TM gap above band 2 of a square photonic crystal of round rods, with plane group p4mm

Light in the plane of an infinite crystal obeys −∇²E = (2πν)² εE, for the field perpendicular to the plane, where ν is 1 over the vacuum wavelength. The cell is spanned by perpendicular vectors of length 1. With centres in fractional coordinates, ε = 6 in a disc of radius 0.23 centred at (0, 0); ε = 6 in a disc of radius 0.16 centred at (1/2, 1/2); and ε = 1 elsewhere. Bound max ν₂(k) and min ν₃(k) over the Brillouin zone.

Bounds, including that on |k|, are rounded outwards (lower ones down, upper ones up). So are the percentages that bound gap/midgap, which come from the printed bounds on ν.

Wave vectors are listed in the reciprocal basis, so exp(2πi G·r) is periodic for integers G = (h, j), and |G|² = h² + j². The discs fill f = π×0.23² ≈ 0.1662 and π×0.16² ≈ 0.08042 of the cell. So ε has mean 2.233 and Fourier coefficients 5 × Σ f F S, where F = 2J₁(x)/x at x = 2π|G| × radius, and S is the mean of exp(−2πi G·r) over the centres. These are the first few, with each entry calculated from unrounded values:

G | G² | x | F | S | coefficient
(1, 0) | 1 | 1.45, 1.01 | 0.761, 0.879 | 1, −1 | 0.279
(1, 1) | 2 | 2.04, 1.42 | 0.561, 0.768 | 1, 1 | 0.775
(2, 0) | 4 | 2.89, 2.01 | 0.262, 0.573 | 1, 1 | 0.448
(2, 1) | 5 | 3.23, 2.25 | 0.154, 0.488 | 1, −1 | −0.068
(2, 2) | 8 | 4.09, 2.84 | −0.048, 0.278 | 1, 1 | 0.072
(3, 0) | 9 | 4.34, 3.02 | −0.084, 0.221 | 1, −1 | −0.159
(3, 1) | 10 | 4.57, 3.18 | −0.109, 0.170 | 1, 1 | −0.022

Write [g] for a function's matrix in the kept plane waves. Ritz's method, with [ε], gives upper bounds. By Cauchy–Schwarz, multiplication by a positive g is at least the operator that is [1/g]⁻¹ on those waves and 0 on the rest. Apply that to g = c − ε, with a constant c > 6. The omitted waves then decouple and see ε = c. So replacing [ε] by c − [1/g]⁻¹ gives lower bounds, so long as each omitted wave has |k + G|² ≥ cν².

For example, at k = (1/2, 0) keep the two waves with |k + G|² = 0.25, the next having 1.25. The better standing wave puts 0.2466 + 0.0557 of its square in the discs, so ν₁² ≤ 0.25/(0.3023×6 + 0.6977×1), or ν₁ ≤ 0.316. For ν = 0.288, c ≈ 15.07, and the replacement's larger eigenvalue is c − 1/(0.3023×0.11025 + 0.6977×0.071073) ≈ 3.010, at most |k|²/ν² ≈ 3.014. So ν₁ ≥ 0.288 there.

Symmetry and time reversal leave 1/8 of the zone, a triangle with corners Γ = (0, 0), X = (1/2, 0) and M = (1/2, 1/2). There |k| ≤ 0.7072, so c = (least omitted |G| − 0.7072)²/0.7², rounded down, serves up to ν = 0.7. Where a coarse search puts the edges:

waves | next G² | c | ν₂ at Γ | ν₃ at M | time
13 | 5 | 4.77 | ≤ 0.495, no lower bound | ≤ 0.566, no lower bound | 2 ms
45 | 16 | 22.1 | [0.4784, 0.4822] | [0.5446, 0.5514] | 6 ms
137 | 45 | 73.4 | [0.48134, 0.48189] | [0.54954, 0.55053] | 27 ms
349 | 113 | 200 | [0.48171, 0.48185] | [0.55018, 0.55040] | 0.2 s

With 349 waves, the symmetry points and corners have:

k | vacuum ν² | ν₂ | ν₃
Γ | 0, 1 (×4) | [0.481, 0.482] | [0.659, 0.660]
X | 1/4 (×2), 5/4 (×4) | [0.343, 0.344] | [0.653, 0.655]
M | 1/2 (×4) | [0.427, 0.428] | [0.550, 0.551]

The quadratic form is convex in k. So on a triangle, the top Ritz value in the centre's two lowest states is greatest at a corner, and bounds ν₂ from above. Five triangles give ν₂ ≤ 0.4890:

corners | its ν there
Γ, (1/8, 0), (1/8, 1/8) | 0.4890, 0.4751, 0.4708
(1/8, 0), (1/4, 0), (1/8, 1/8) | 0.4742, 0.4488, 0.4728
(1/8, 1/8), (1/4, 0), (1/4, 1/4) | 0.4713, 0.4531, 0.4406
(1/4, 0), X, (1/4, 1/4) | 0.4458, 0.3603, 0.4613
(1/4, 1/4), X, M | 0.4589, 0.3627, 0.4649

For ν₃, take the lower-bound form, replace it by its tangent in k at the centre, and add a large penalty, of rank two, on its own two lowest states there. The least eigenvalue is then at most ν₃², and concave in k, so it's least at a corner. Five triangles give ν₃ ≥ 0.5352:

corners | its ν there
Γ, X, (1/4, 1/4) | 0.6159, 0.6216, 0.5789
(1/4, 1/4), X, (1/2, 1/4) | 0.5634, 0.6442, 0.5987
(1/4, 1/4), (1/2, 1/4), (3/8, 3/8) | 0.5875, 0.5872, 0.5560
(3/8, 3/8), (1/2, 1/4), (1/2, 3/8) | 0.5496, 0.5980, 0.5635
(3/8, 3/8), (1/2, 3/8), M | 0.5582, 0.5610, 0.5352

Now bisect the worst cell repeatedly, each half keeping its parent's bound if that is better.

triangles | max ν₂ ≤ | min ν₃ ≥ | gap/midgap ≥ | time
1 + 1 | 0.5539 | 0.4428 | not proved | 71 ms
5 + 5 | 0.4890 | 0.5352 | 9.0% | 0.4 s
20 + 20 | 0.4819 | 0.5501 | 13.2% | 1.7 s

So 0.4819 < ν < 0.5501 has no TM mode. Conversely ν₂ ≥ 0.48171 at Γ and ν₃ ≤ 0.5504 at M, which encloses both edges and limits the ratio to 13.4%. Before rounding, the cutoff's uncertainty in those two levels makes up 95% of the enclosures' combined width. Those two Ritz states hold 92% and 57% of their electric energy where ε = 6.

TE modes fill this gap: band 2 runs from below 0.426 at X to above 0.659 at Γ.

With 145 waves and other sizes:

radius | max ν₂ | min ν₃
0.2, 0.13 | [0.518, 0.520] | [0.599, 0.602]
0.22, 0.15 | [0.492, 0.494] | [0.566, 0.568]
0.24, 0.17 | [0.471, 0.472] | [0.532, 0.534]
0.26, 0.19 | [0.454, 0.455] | [0.499, 0.502]

Raising ε anywhere lowers every frequency, so 0.494 < ν < 0.532 stays free of TM modes even if each radius errs independently by up to 0.01.